The magnetization curve of the spin-½ Heisenberg bond-alternating chain

Each cell n ∈ ℤ has spins aₙ and bₙ of length ½ (ħ = 1), and

H = H₀ − h Sᶻ_total, with H₀ = Σₙ [aₙ·bₙ + 1.5 bₙ·aₙ₊₁].

Bound M, the ground state's Sᶻ per cell, for h ≥ 0.

Bounds on energies, M and h are rounded outwards (lower ones down, upper ones up). Widths come from the printed bounds.

Let e(h) be the ground-state energy per cell. At h = 0.6, the translates of

K = 0.5 a₂·b₂ + 0.5 a₃·b₃ + 0.25 b₁·a₂ + b₂·a₃ + 0.25 b₃·a₄ − 0.15 aᶻ₂ − 0.3 aᶻ₃ − 0.15 aᶻ₄ − 0.15 bᶻ₁ − 0.3 bᶻ₂ − 0.15 bᶻ₃

add up to H. The lowest sectors of K begin at −0.905 for total Sᶻ = −1 (15 states), −1.2263 for 0 (20), −1.222 for 1 (15) and −1.004 for 2 (6). So e(0.6) ≥ −1.227.

Below, L ≤ e comes in the same way from clusters of up to nine spins, with the best added operator that cancels between translates. These are separate certificates, which are not printed, and L(0.6) = −1.2033 improves on the bound from K. A matrix-product state with ⟨H₀⟩ ≤ ε and magnetization m (both rounded safely) gives e ≤ U = ε − hm, rounded up. Reversing all spins shows that M ≥ 0 for h > 0. A ground state at h is a trial state at h′, so (h′ − h)M ≤ U(h) − L(h′), and the best h′ on each side gives the last column. A cluster certificate proves M = 1 for h > 2.501.

h | ε | m | U | L | proved M
0 | −1.201 | 0 | −1.201 | −1.2033 | within ±0.0039
0.2 | −1.201 | 0 | −1.201 | −1.2033 | 0 to 0.0058
0.4 | −1.201 | 0 | −1.201 | −1.2033 | 0 to 0.012
0.6 | −1.201 | 0 | −1.201 | −1.2033 | 0 to 0.054
0.8 | −1.1421 | 0.0771 | −1.2037 | −1.2117 | 0.002 to 0.20
1 | −1.0681 | 0.1603 | −1.2284 | −1.243 | 0.08 to 0.26
1.2 | −1.0001 | 0.2222 | −1.2667 | −1.282 | 0.13 to 0.33
1.4 | −0.9216 | 0.2825 | −1.3171 | −1.332 | 0.18 to 0.39
1.6 | −0.8262 | 0.3461 | −1.3799 | −1.396 | 0.24 to 0.45
1.8 | −0.7065 | 0.4164 | −1.456 | −1.47 | 0.31 to 0.52
2 | −0.5509 | 0.4982 | −1.5473 | −1.559 | 0.38 to 0.61
2.2 | −0.3339 | 0.6013 | −1.6567 | −1.668 | 0.48 to 0.71
2.4 | 0.031 | 0.7592 | −1.791 | −1.7973 | 0.61 to 0.92
2.6 | 0.625 | 1 | −1.975 | −1.975 | 1

The trial energy −1.201 exceeds L(0.6) by at most 0.0023, so M ≤ 0.0023/(0.6 − h) below 0.6. For 0 < h ≤ 0.45, this keeps M within 0 to 0.016. The trial state at h = 0 has, averaged over n, ⟨aₙ·bₙ⟩ = −0.171 and ⟨bₙ·aₙ₊₁⟩ = −0.687.

At h = 0.4, the rows 0 and 0.6 give (−1.2033 + 1.201)/0.4 ≤ M ≤ (−1.201 + 1.2033)/0.2. That interval depends on the cluster (a run of sites in the order a₁, b₁, a₂, …) as follows.

best of up to three clusters of each length, by the sum of both L | L(0) | L(0.6) | M(0.4) | width, as a part of saturation | time
a₁b₁a₂ | −1.287 | −1.362 | 0 to 0.81 | 81% | 0.04 s
b₁…a₃ | −1.287 | −1.287 | 0 to 0.43 | 43% | 0.06 s
a₁…a₃ | −1.223 | −1.223 | 0 to 0.11 | 11% | 0.09 s
a₁…b₃ | −1.223 | −1.223 | 0 to 0.11 | 11% | 0.1 s
a₁…a₄ | −1.2076 | −1.2076 | 0 to 0.033 | 3.3% | 0.2 s
a₁…b₄ | −1.2076 | −1.2076 | 0 to 0.033 | 3.3% | 0.5 s
first table (up to 9 spins) | −1.2033 | −1.2033 | 0 to 0.012 | 1.2% | 3 s

The rounded table can't prove an exactly flat plateau, but it limits how wide one can be. A state of magnetization M has ⟨H₀⟩ ≥ L + hM for every row of the first table. To be a ground state it must lie at or below every trial energy, which is possible only between the fields listed here for chosen values of M.

M | ⟨H₀⟩ ≥ | lowest h | highest h
0 | −1.2033 | 0 | (−1.1421 + 1.2033)/0.0771 ≤ 0.80
1/2 | −0.559 | (−0.559 + 0.7065)/(0.5 − 0.4164) ≥ 1.76 | (−0.3339 + 0.559)/(0.6013 − 0.5) ≤ 2.23